Effective mass along ∇z from the ground state's density, in a hexagonal lattice with space group P6₃22

In the infinite continuum, H = −∇² + (∇²√ρ)/√ρ has ground state √ρ, where

ρ = 1 − 0.3 C₁ + 0.3 C₂
C₁ = [sin x − sin y − sin(x − y)] sin z
C₂ = [sin(2x − y) − sin(x − 2y) − sin(x + y)] cos z

The coordinates are the phases of the reciprocal basis vectors, in which ∇² = ∂x² + ∂x∂y + ∂y² + 0.25∂z². For small k along ∇z the lowest band is φ|k|². Bound φ = m/m*, which is also a mean-field condensate's superfluid fraction at this density.

Bounds are rounded outwards (lower ones down, upper ones up). Percentages come from the printed numbers.

For periodic u, the state √ρ exp(iκ(z + u)) has energy κ²J, where J = ⟨ρ|∇(z + u)|²⟩ is a mean over the cell. The best u is exact to order κ², so φ = min J/0.25. Subdividing the cell proves 0.22 ≤ ρ ≤ 1.78, so φ ≥ 0.22. By Cauchy–Schwarz, any conserved current also gives a lower bound. A uniform one gives φ ≥ 1/⟨1/ρ⟩ ≥ 0.83, and straight streamlines (Leggett) the mean of each line's harmonic mean, φ ≥ 0.84. At fixed z, ρ averages to 1, so no u(z) improves on φ ≤ 1.

Any u has a residual r = ∇·ρ∇(z + u), and correcting it would lower J by exactly ⟨r (−∇·ρ∇)⁻¹ r⟩. Replacing ρ there by its extremes puts the minimum between J − R/0.22 and J − R/1.78, where R = ⟨r (−∇²)⁻¹ r⟩. These ten waves are needed, with −∇²f = tf:

wave | t | mean square
f₁ = [sin x − sin y − sin(x − y)] cos z | 1.25 | 3/4
f₂ = [sin(2x − y) − sin(x − 2y) − sin(x + y)] sin z | 3.25 | 3/4
f₃ = sin 2z | 1 | 1/2
f₄ = [cos x + cos y + cos(x − y)] sin 2z | 2 | 3/4
f₅ = [cos(2x − y) + cos(x − 2y) + cos(x + y)] sin 2z | 4 | 3/4
f₆ = [cos 2x + cos 2y + cos(2x − 2y)] sin 2z | 5 | 3/4
f₇ = cos(3x − 2y) − cos(3x − y) − cos(2x − 3y) + cos(2x + y) + cos(x − 3y) − cos(x + 2y) | 7 | 3
f₈ = [cos(3x − 2y) − cos(3x − y) − cos(2x − 3y) + cos(2x + y) + cos(x − 3y) − cos(x + 2y)] cos 2z | 8 | 3/2
f₉ = [cos 3x + cos 3y + cos(3x − 3y)] sin 2z | 10 | 3/4
f₁₀ = [cos(4x − 2y) + cos(2x − 4y) + cos(2x + 2y)] sin 2z | 13 | 3/4

∇z·∇C₁ = 0.25 f₁ and ∇z·∇C₂ = −0.25 f₂. So u = 0 has r = −0.075 f₁ − 0.075 f₂ and R = 0.075²×(3/4)/1.25 + 0.075²×(3/4)/3.25 ≈ 0.004673, giving 0.915 ≤ φ ≤ 0.990. Next vary u in f₁ and f₂.

−∇·(C₁∇f₁) = (3/8) f₃ − (1/2) f₄ + f₅ − (5/8) f₆
−∇·(C₂∇f₁) = (5/8) f₇ + (3/4) f₈
−∇·(C₁∇f₂) = (9/8) f₇ − (5/4) f₈
−∇·(C₂∇f₂) = (3/8) f₃ − f₅ + (5/2) f₉ − (13/8) f₁₀

With coefficients c₁ and c₂, J = 0.25 + 0.1125 c₁ + 0.1125 c₂ + 0.9375 c₁² + 2.4375 c₂². Near its minimum, u = −0.06 f₁ − 0.023 f₂ has J ≈ 0.24533 and
r = −0.00025 f₂ − 0.0041625 f₃ + 0.009 f₄ − 0.0249 f₅ + 0.01125 f₆ + 0.0034875 f₇ + 0.022125 f₈ + 0.01725 f₉ − 0.0112125 f₁₀.
Then R ≈ 0.0003009 (its largest parts being 39% from f₅, 31% from f₈ and 10% from f₄), so 0.9758 ≤ φ ≤ 0.9807. The best u has the symmetry of ∇z·∇ρ, and all such waves up to a cutoff give:

symmetrized waves in u | J/0.25 ≤ | φ ≥ | φ ≤ | width/(1 − φ) | time
5 with t ≤ 3.25 | 0.9812 | 0.9762 | 0.9806 | 22% | 1 ms
11 with t ≤ 5.25 | 0.9806 | 0.9780 | 0.9803 | 11% | 1 ms
25 with t ≤ 9.25 | 0.98006 | 0.97931 | 0.97997 | 3.3% | 21 ms
59 with t ≤ 17 | 0.97989 | 0.97976 | 0.97987 | 0.55% | 5 ms
131 with t ≤ 29.25 | 0.979852 | 0.979833 | 0.979850 | 0.084% | 24 ms
289 with t ≤ 50.25 | 0.9798469 | 0.9798452 | 0.9798467 | 0.0074% | 24 ms
510 with t ≤ 73.25 | 0.97984637 | 0.97984615 | 0.97984634 | 0.00094% | 47 ms

So 1.02056818 ≤ m*/m ≤ 1.02056839. Second order in ρ − 1 gives 1 − 0.004673/0.25, which is provably too high, by about 7.3% of 1 − φ. Along ∇x, φ lies in [0.9364, 0.9366], so that direction is heavier.

Changing the modulation gives:

ρ | second order | certified φ
1 − 0.15 C₁ + 0.15 C₂ | 0.9953 | [0.9952, 0.9953]
1 + 0.3 C₂ | 0.9948 | [0.9946, 0.9947]
1 − 0.3 C₁ | 0.9865 | [0.9858, 0.9859]